A lower bound worked in full for cyclic P₃⁻, (4e, 3o)

The model geometry is C2v, with these bond lengths in Å: P1–P2 2.46; P1–P3, P2–P3 2.07. H is the Coulomb Hamiltonian of 4 electrons in the 3 natural orbitals of a ¹A₁ CASSCF/cc-pVDZ solution, with 21 inner orbitals (11 a₁, 1 a₂, 2 b₁, 7 b₂) kept full.

Orbitals (C2v labels; main atomic weights):
1 (b₁): π(P–P); P3 3p 50%, P1/P2 3p 49%
2 (a₂): π*(P1–P2); P1/P2 3p 98%
3 (b₁): π*(P2–P3, P1–P3); P1/P2 3p 51%, P3 3p 46%

With E_pq = Σ_σ a†_pσ a_qσ, and leaving out the constant energy of the nuclei and inner orbitals, H = Σ h_pq E_pq + ½ Σ (pq|rs)(E_pq E_rs − δ_qr E_ps). The integrals below, rounded to whole millihartrees (mEh), define this finite model, whose lower bounds say nothing about the continuum. Those not related to them by permutation symmetry are zero.
h₁₁ = −980, h₂₂ = −793, h₃₃ = −736, h₁₃ = −7
(11|11) = 314, (22|22) = 294, (33|33) = 279, (11|22) = 265, (11|33) = 285, (22|33) = 264
(12|12) = 56, (13|13) = 63, (23|23) = 65
(11|13) = −29, (12|23) = 54, (13|22) = 37, (13|33) = −11

Enclose its lowest singlet energy E by a trial state and a certificate short enough to check.

Energy bounds are rounded outwards (lower ones down, upper ones up), and floors on eigenvalues are rounded down. Gaps come from the printed energies.

The determinant Φ with occupations |220⟩ has E₀ = 2h₁₁ + 2h₂₂ + (11|11) + (22|22) + 4(11|22) − 2(12|12) = −1990. These orthogonal functions have its spin:
E₃₂²Φ/2, with coupling to Φ (23|23) = 65, lies −2h₂₂ + 2h₃₃ − (22|22) + (33|33) − 4(11|22) + 4(11|33) + 2(12|12) − 2(13|13) = 165 above it
E₃₁²Φ/2, with coupling to Φ (13|13) = 63, lies −2h₁₁ + 2h₃₃ − (11|11) + (33|33) − 4(11|22) + 4(22|33) + 2(12|12) − 2(23|23) = 431 above it
On Φ and these, H − E₀ has the lower triangle [0; 65, 165; 63, 56, 431]. The coefficients 1, −0.31, −0.1 give E ≤ −1990 − 29.2615/1.1061 ≤ −2016.45. Full CI, which is numerically exact, gives E ≤ −2016.456, so the correlation energy E₀ − E is 26.456 mEh.

On 4 electrons, H is a sum over pairs of K = (h + h′)/3 + v, where h and h′ act on the pair's two electrons and v is their repulsion. A singlet has on average 3 singlet and 3 triplet pairs. Each costs at least K's lowest eigenvalue for its spin (the D condition). The normalized pair 11 has 2×(−980)/3 + 314 = −339.3, and 12 has (−980 − 793)/3 + 265 ± 56. Here are K's blocks, as rounded lower triangles, each with a floor on its eigenvalues that was proved by exact elimination.
Singlet 11, 13, 22, 33: [−339.3; −44.3, −224.0; 56.0, 76.4, −234.7; 63.0, −18.9, 65.0, −211.7] ≥ −396.8
Singlet 12, 23: [−270.0; 88.7, −180.7] ≥ −324.7
Triplet 12, 23: [−382.0; 19.3, −310.7] ≥ −387.0
Triplet 13: −350.0
So E ≥ −3×396.8 − 3×387.0 = −2351.4, a gap of 1266% of the correlation energy.

Holes give the Q condition. The full shell has the Fock elements F₁₁ = −980 + 314 + 2×265 − 56 + 2×285 − 63 = 315, F₂₂ = −793 + 294 + 2×265 − 56 + 2×264 − 65 = 438, F₃₃ = −736 + 279 + 2×285 − 63 + 2×264 − 65 = 513 and F₁₃ = −27, and the energy tr(h + F) = −1243. Its 2 holes have −F for h and the same repulsion, and form one singlet pair.
Singlet 11, 13, 22, 33: [−316.00; −2.83, −480.00; 56.00, 76.37, −582.00; 63.00, 22.63, 65.00, −747.00] ≥ −773.46
Singlet 12, 23: [−432.00; 118.00, −622.00] ≥ −678.49
So E ≥ −1243 − 773.46 = −2016.46, which is exact but for rounding, since any state of one pair is allowed.